The monomer–dimer gas on a three-dimensional net with coordination 4 and 6

The infinite net has sites A, B and C in each cell (r₁,r₂,r₃). The bonds are A–B, A–B(1,0,0), A–B(0,−1,0), A–B(0,0,−1), A–C, A–C(0,0,−1), B–C, B–C(0,1,0) and their translates, where a bare letter means cell 0. Dimers cover bonds, no two sharing a site, with activity z = 1. Bound the pressure p = lim (ln Z)/N per site.

Bounds are rounded outwards (lower ones down, upper ones up). Gaps and percentages come from the printed numbers.

By Heilmann–Lieb the matching polynomial's roots are real, with squares x ≤ 4(6 − 1) = 20. So p is the mean of g(x) = ½ ln(1 + x), whose derivatives alternate in sign. By Godsil, ⟨xᵏ⟩ counts closed walks of length 2k on the tree of self-avoiding paths.

From A or B, the paths of 1, 2, … steps number 6, 26, 108, 450, 1874, and the closed walks of 2, 4, … steps 6, 6² + 4×5 + 2×3 = 62, 6³ + 2×6×26 + 4×5² + 2×3² + 108 = 754, then 9948 and 137930.
From C, the paths of 1, 2, … steps number 4, 20, 86, 362, 1510, and the closed walks of 2, 4, … steps 4, 4² + 4×5 = 36, 4³ + 2×4×20 + 4×5² + 86 = 410, then 5208 and 70446.
With three rings of 3 bonds per cell, the mean first departs from that on the tree of all non-reversing paths at k = 3: 1936/3 − 6×3/3 = 1918/3.

For k = 0, 1, …, the moments mₖ = ⟨xᵏ⟩ begin 1, 16/3, 160/3, 1918/3, 8368, 346306/3, 4948510/3, 72526708/3. The means of (20 − x)xᵏ begin 44/3, 160/3, 1282/3, 13256/3, 155774/3, 1977610/3.

A Gauss, Radau or Lobatto rule replaces the spectrum by a few weighted nodes with the same moments up to order K, fixing none, one or both ends of x's range as nodes. The others are the roots of a polynomial that is orthogonal under the weight which vanishes at those ends. The rule integrates a Hermite interpolant of g, whose remainder has one sign, so rules with a node at 0 give lower bounds and the others upper bounds.
K = 1: Lobatto gives (11/15) g(0) + (4/15) g(20), so p ≥ 0.405.
   Gauss gives g(16/3), so p ≤ 0.923.
K = 2: Radau gives (7/15) g(0) + (8/15) g(10), so p ≥ 0.639.
   Radau gives (121/135) g(40/11) + (14/135) g(20) ≈ 0.6874 + 0.1579, so p ≤ 0.846.
K = 3: Lobatto gives 0.4005 g(0) + 0.5553 g(641/80) + (212/4795) g(20) ≈ 0 + 0.610 + 0.067, so p ≥ 0.677.
   Gauss, from the roots of 112x² − 1597x + 2544, gives 0.6694 g(1.827) + 0.3306 g(12.43) ≈ 0.3478 + 0.4294, so p ≤ 0.778.
K = 4: Radau, from the roots of 1272x² − 23696x + 84479, gives 0.3071 g(0) + 0.4707 g(4.804) + 0.2222 g(13.83) ≈ 0 + 0.4139 + 0.2996, so p ≥ 0.713.
   Radau, from the roots of 7702x² − 94536x + 119359, gives 0.6046 g(1.429) + 0.37557 g(10.845) + 0.01981 g(20) ≈ 0.2683 + 0.4642 + 0.0302, so p ≤ 0.763.
K = 5: Lobatto, from the roots of 119359x² − 1982412x + 5995183, gives 0.2769 g(0) + 0.4468 g(3.976) + 0.2672 g(12.63) + 0.009069 g(20) ≈ 0 + 0.358 + 0.349 + 0.014, so p ≥ 0.721.
   Gauss, from the roots of 77821x³ − 1787288x² + 9981757x − 7667570, gives 0.4935 g(0.9108) + 0.3490 g(7.362) + 0.1575 g(14.69) ≈ 0.160 + 0.371 + 0.217, so p ≤ 0.748.
K = 6: Radau, from the roots of 766757x³ − 20919856x² + 160010549x − 295379485, gives 0.2285 g(0) + 0.3851 g(2.712) + 0.2700 g(9.304) + 0.1164 g(15.27) ≈ 0 + 0.2525 + 0.3149 + 0.1623, so p ≥ 0.729.
   Radau, from the roots of 1106893x³ − 23194714x² + 114642661x − 74549455, gives 0.4562 g(0.7641) + 0.3434 g(6.384) + 0.1962 g(13.81) + 0.004177 g(20) ≈ 0.1295 + 0.3433 + 0.2644 + 0.0064, so p ≤ 0.744.

Gaps are relative to the last row's midpoint, p ≈ 0.736, and K = 9 is skipped.
K | p ≥ | p ≤ | gap/p
6 | 0.729 | 0.744 | 2.0%
7 | 0.7317 | 0.7393 | 1.0%
8 | 0.7340 | 0.7383 | 0.58%
10 | 0.7353 | 0.7367 | 0.19%
11 | 0.73553 | 0.73629 | 0.10%
These rules and 11 exact moments took 1 s. The Mayer series begins 8/3 − 40/3 + 959/9 − 1046 ≈ −950.1, with growing terms. At K = 8, knowing only x ≤ 40 gives p ≤ 0.7389, and having no ceiling p ≤ 0.7393, which multiply the gap by 1.1 and 1.2.

The covered share of the sites is ρ = ⟨zx/(1 + zx)⟩. Its derivatives in x alternate too, and the rules without the top node are Padé approximants. These are the first few.
ρ ≤ 16z/(3 + 16z) ≤ 0.8422
ρ ≥ 16z/(3 + 30z) ≥ 0.4848
ρ ≤ (1792z + 7632z²)/(336 + 4791z + 7632z²) ≤ 0.7387
ρ ≥ (20352z + 175616z²)/(3816 + 71088z + 253437z²) ≥ 0.5968
ρ ≤ (1245136z + 16145248z² + 23002710z³)/(233463 + 5361864z + 29945271z² + 23002710z³) ≤ 0.6900
K = 11 gives 0.6540 ≤ ρ ≤ 0.6585. The Bethe approximation, which ignores rings, gives p ≈ 0.7389, and that lies 0.35% of p above the upper bound.